Frustrated array of π junctions on the kagome lattice: moment bootstrap

On the infinite kagome lattice (corner-sharing triangles), each site has a phase θ and an integer charge n = −i∂/∂θ. A site has 4 neighbours. With θ_ij = θ_i − θ_j,
H = ½ Σ n_i² + ¼ Σ_⟨ij⟩ cos θ_ij.
Bound the ground-state energy per site, e.

Bounds and proved ranges are rounded outwards (lower ends down, upper ends up). Gaps come from the rounded bounds.

A first lower bound is an uncertainty relation. Let C + iS = −¼ Σ_j exp i(θ − θ_j) around a site, so that C² + S² ≤ 1. For A = n − i(0.6)S, A†A ≥ 0 reads n² ≥ 0.6C − 0.36S². A site's energy is at least ½n² − ½C ≥ 0.18C² − 0.2C − 0.18, so e ≥ −53/225.

Trial states give the upper bounds 0.0001 from a mean-field product with |⟨exp iθ⟩| = 0.002 to 0.003; −0.0240 from a product of clusters of 3 sites.

The bootstrap works with the moments of a large periodic lattice's ground state, which stays a ground state when averaged over the space group, complex conjugation, the global phase and (θ, n) → (−θ, −n). Let 1 be a neighbour of site 0, with a prime for another such neighbour, and average over the choices. Products are Weyl-ordered. Then
e = ½⟨n²⟩ + ½⟨cos(θ₀ − θ₁)⟩.
Minimizing this under constraints that the ground state obeys gives a lower bound. For any operators O, the matrix ⟨O†O′⟩ is positive (positivity), and ⟨[H, O]⟩ = 0 (stationarity). As no O can lower the energy, the matrix G(O, O′) = ½⟨O†[H, O′] + O′†[H, O]⟩ is positive too (stability). For example,
⟨[H, n₀ exp i(θ₀ − θ₁)]⟩ = 1/8 + (3/8)⟨cos(θ₁ − θ₁′)⟩ − ⟨n₀n₁ cos(θ₀ − θ₁)⟩ + ⟨n₀² cos(θ₀ − θ₁)⟩ − (1/8)⟨cos(2θ₀ − 2θ₁)⟩ − (3/8)⟨cos(2θ₀ − θ₁ − θ₁′)⟩ = 0
G(n, n) = −½⟨cos(θ₀ − θ₁)⟩
G(exp(iθ), exp(iθ)) = 1/2
G(n exp(iθ), n exp(iθ)) = 1/8 + (3/2)⟨n²⟩ − ½⟨cos(θ₀ − θ₁)⟩
G(exp(iθ), n exp(iθ)) = 1/4 + ⟨n²⟩

The first rung is positivity for the operators 1, n₀, and n_j and exp ±iθ_0j for the 4 neighbours j of site 0. Later rungs add stationarity and stability, which grow with the moments in use, and these groups of operators (not counting any that the first rung has):
phases (27 operators): exp iθ within three steps
far (28 operators): n and exp iθ_ij on bonds with an end within one step
two-step (28 operators): exp iθ_ik for two-step paths ijk that contain site 0
doubles (44 operators): exp 2iθ_ij on bonds at site 0, and exp ±i(θ_ji + θ_jk) for paths ijk that contain site 0
kicks (26 operators): exp iθ_i times 1, n_i, n_j or exp iθ_ij on the same bonds
currents (16 operators): n_i exp ±iθ_ij there
Each dual certificate is checked in interval arithmetic. Its residual is controlled by a priori bounds from ⟨n²⟩ ≤ 1.0, which holds because e is at most the energy of n = 0.

Each row keeps the earlier constraints. Where there was a choice, the first column shows the gap that each candidate would leave, and the best was taken. Gaps to −0.0240 are relative to the best trial state's gain over the state n = 0, which is 0.0240.
gap if added | added | moments | largest matrix | e ≥ | gap | seconds (other candidates excluded)
– | first rung | 11 | 14 | −0.0985 | 310% | 0.009
phases 310%, far 291%, two-step 245%, doubles 203%, kicks 175%, currents 178%, stationarity 310%, stability 310% | kicks | 33 | 26 | −0.0661 | 175% | 0.02
phases 174%, far 175%, two-step 175%, doubles 167%, currents 175%, stationarity 172%, stability 175% | doubles | 128 | 58 | −0.0640 | 167% | 0.05
phases 164%, far 161%, two-step 152%, currents 143%, stationarity 164%, stability 167% | currents | 139 | 74 | −0.0584 | 143% | 0.08
phases 140%, far 137%, two-step 128%, stationarity 143%, stability 140% | two-step | 248 | 102 | −0.0547 | 128% | 0.2
phases 128%, far 127%, stationarity 127%, stability 127% | far | 333 | 126 | −0.0544 | 127% | 0.3
phases 127%, stationarity 126%, stability 126% | stationarity | 333 | 126 | −0.0542 | 126% | 0.3
phases 126%, stability 125% | stability | 630 | 126 | −0.0539 | 125% | 1
– | phases | 767 | 126 | −0.0537 | 124% | 1
The last rung has 77 stationarity equations. Its gap is 138% without currents, 132% without doubles, 129% without two-step, 126% without stability, 125% without stationarity, 125% without far, 125% without kicks and 125% without phases.

Some optimal moments of the first and last rungs follow. They are uncertified, and quantities at an optimum use their unrounded values. Extremizing a moment on the last rung, with the energy held below the best trial state's, proves a range for it. A dash marks a first-rung moment that isn't in e.
moment | first rung | last rung | proved range
⟨n²⟩ | 0.09 | 0.09 | 0.05 to 0.21
⟨cos(θ₀ − θ₁)⟩ | −0.29 | −0.20 | −0.26 to −0.11
⟨n₀n₁⟩ | – | −0.02 | −0.07 to 0.04
⟨cos(2θ₀ − 2θ₁)⟩ | – | 0.001 | −0.07 to 0.09
At the last optimum, G(exp(iθ), n exp(iθ))² ≤ G(exp(iθ), exp(iθ)) G(n exp(iθ), n exp(iθ)) reads 0.344² ≤ 0.500 × 0.366. In all, −0.0537 ≤ e ≤ −0.0240. Fitted to the last rung's moments, the operator A ≈ n₀ + 0.23i Σ_j sin θ_0j + 0.0061i Σ_j sin 2θ_0j has ⟨A†A⟩ = 0.0024 before rounding, against 0.094 for its first term alone, so its square is a nearly tight constraint.

With kicks, doubles, currents, two-step and far added, at other Josephson couplings:
factor | e ≥ | trial state's e | ⟨n²⟩
1/4 | −0.0038 | −0.0018 | 0.0005 to 0.022
1/2 | −0.0147 | −0.0068 | 0.002 to 0.082
2 | −0.175 | −0.095 | 0.02 to 0.55
4 | −0.49 | −0.37 | 0.11 to 0.86